A strict-correlation bound on the ground state of three electrons hopping on 12 sites in a row

A finite lattice model has three spin-½ electrons, at most two per site. The sites are at A 0, B 1, C 2, D 3, E 4, F 5, G 6, H 7, J 8, K 9, L 10, M 11. The Coulomb pair energy 60/r is rounded to w = 60, 30, 20, 15, 12, 10, 9, 8, 7, 6, 5 at distances r = 1, 2, 3, 4, 5, 6, 7, 8, 9, 10, 11. A pair on one site has w = 180. A uniform field, adding 12 per unit of the first coordinate, gives the rounded site energies v = A 0, B 12, C 24, D 36, E 48, F 60, G 72, H 84, J 96, K 108, L 120, M 132. With n_i counting the particles on site i, the Hamiltonian is Ĥ = T + Σ v_i n_i + W, where W is the total repulsion and T hops with amplitude −t = −3 along the bonds AB, BC, CD, DE, EF, FG, GH, HJ, JK, KL, LM. E₀ is its lowest eigenvalue.

Bounds are rounded outwards (lower ones down, upper ones up). Gaps come from the printed numbers.

The pair energies are
    A   B   C   D   E   F   G   H   J   K   L   M
A 180  60  30  20  15  12  10   9   8   7   6   5
B     180  60  30  20  15  12  10   9   8   7   6
C         180  60  30  20  15  12  10   9   8   7
D             180  60  30  20  15  12  10   9   8
E                 180  60  30  20  15  12  10   9
F                     180  60  30  20  15  12  10
G                         180  60  30  20  15  12
H                             180  60  30  20  15
J                                 180  60  30  20
K                                     180  60  30
L                                         180  60
M                                             180

Upper bounds. Without hopping, the best configuration (list of occupied sites) is ACF, with repulsion 30 + 12 + 20 = 62 and site energy 84, so E₀ ≤ 146. A trial vector from diagonalizing 792 states of least |S_z| gives E₀ ≤ 141.12, with ⟨n⟩ = A 1.00, B 0.06, C 0.91, D 0.04, E 0.31, F 0.59, G 0.09, H 0.004, J 5×10⁻⁵, K 4×10⁻⁷, L 2×10⁻⁹, M ≈0. Gaps are relative to the 4.88 that hopping gains.

Lower bounds. For any potential u, Ĥ = (T + Σ (v_i + u_i) n_i) + (W − Σ u_i n_i). The first part describes free fermions, and is at least the sum of its lowest filled levels, which are rounded down here. The second is classical, and is at least its minimum over the 352 configurations.
1. Take u = 0. The filled levels sum to −2·0.73 + 11.97 = 10.51. The classical minimum is 27, at AFM (tied with AGM). So E₀ ≥ 37.51 (gap 2123%).
2. Take u = −v, which leaves bare hopping. The filled levels sum to −2·5.83 − 5.32 = −16.98. The classical minimum is 62 + 84 = 146, at ACF. So E₀ ≥ 129.02 (gap 248%).
3. Take the mean field of the trial occupations, Σ_{j≠i} w_ij ⟨n_j⟩ + 90⟨n_i⟩, rounded and shifted: u = (112, 115, 118, 96, 90, 88, 56, 29, 16, 9, 4, 0). The filled levels sum to 2·108.57 + 111.41 = 328.55. The classical minimum is 62 − 318 = −256, at ACF. So E₀ ≥ 72.55 (gap 1405%).
4. Maximize over u, which is Kohn–Sham theory with the strictly correlated functional, and round: u = (93, 90, 70, 64, 49, 36, 29, 24, 20, 17, 5, 0). The filled levels sum to 2·91.11 + 92.22 = 274.44. The classical minimum is 110 − 247 = −137, at ABD (tied with ABE, ACE, ACF, ACG, ADH, ADJ and ADK). So E₀ ≥ 137.44 (gap 75%).

Before u is rounded, mixtures of the free ground states and of the classical minima share one density, A 1.00, B 0.23, C 0.77, D 0.23, E 0.36, F 0.36, G 0.05, H 0.002, J ≈0, K ≈0, L ≈0, M ≈0 (uncertified). The determinant of the filled levels is itself a trial state, with energy at most 210.4, which is worse than not hopping at all. The gap of 3.68 has two sources: the trial vector lies 3.04 above step 4's sum of levels and 0.64 above its classical minimum. Eight of the vector's likeliest configurations are
configuration | repulsion W | Σu | W − Σu above its minimum | probability
ACF | 30 + 12 + 20 = 62 | 199 | 0 | 0.532
ACE | 30 + 15 + 30 = 75 | 212 | 0 | 0.281
ACG | 30 + 10 + 15 = 55 | 192 | 0 | 0.082
ABE | 60 + 15 + 20 = 95 | 232 | 0 | 0.026
ABF | 60 + 12 + 15 = 87 | 219 | 5 | 0.026
ADF | 20 + 12 + 30 = 62 | 193 | 6 | 0.025
ADG | 20 + 10 + 20 = 50 | 186 | 1 | 0.0074
ACD | 30 + 20 + 60 = 110 | 227 | 20 | 0.0036

Changing the hopping, with u optimized anew and each gap relative to that hopping's gain:
t | E₀ ≥, with u = 0 | E₀ ≥, best u | E₀ ≤ | gap
1 | 38.8 | 144.44 | 145.07 | 68%
3 | 37.5 | 137.44 | 141.12 | 75%
10 | 24.2 | 106.98 | 119.61 | 48%
30 | −50.6 | 9.95 | 35.72 | 23%
100 | −398.6 | −361.75 | −323.68 | 8.1%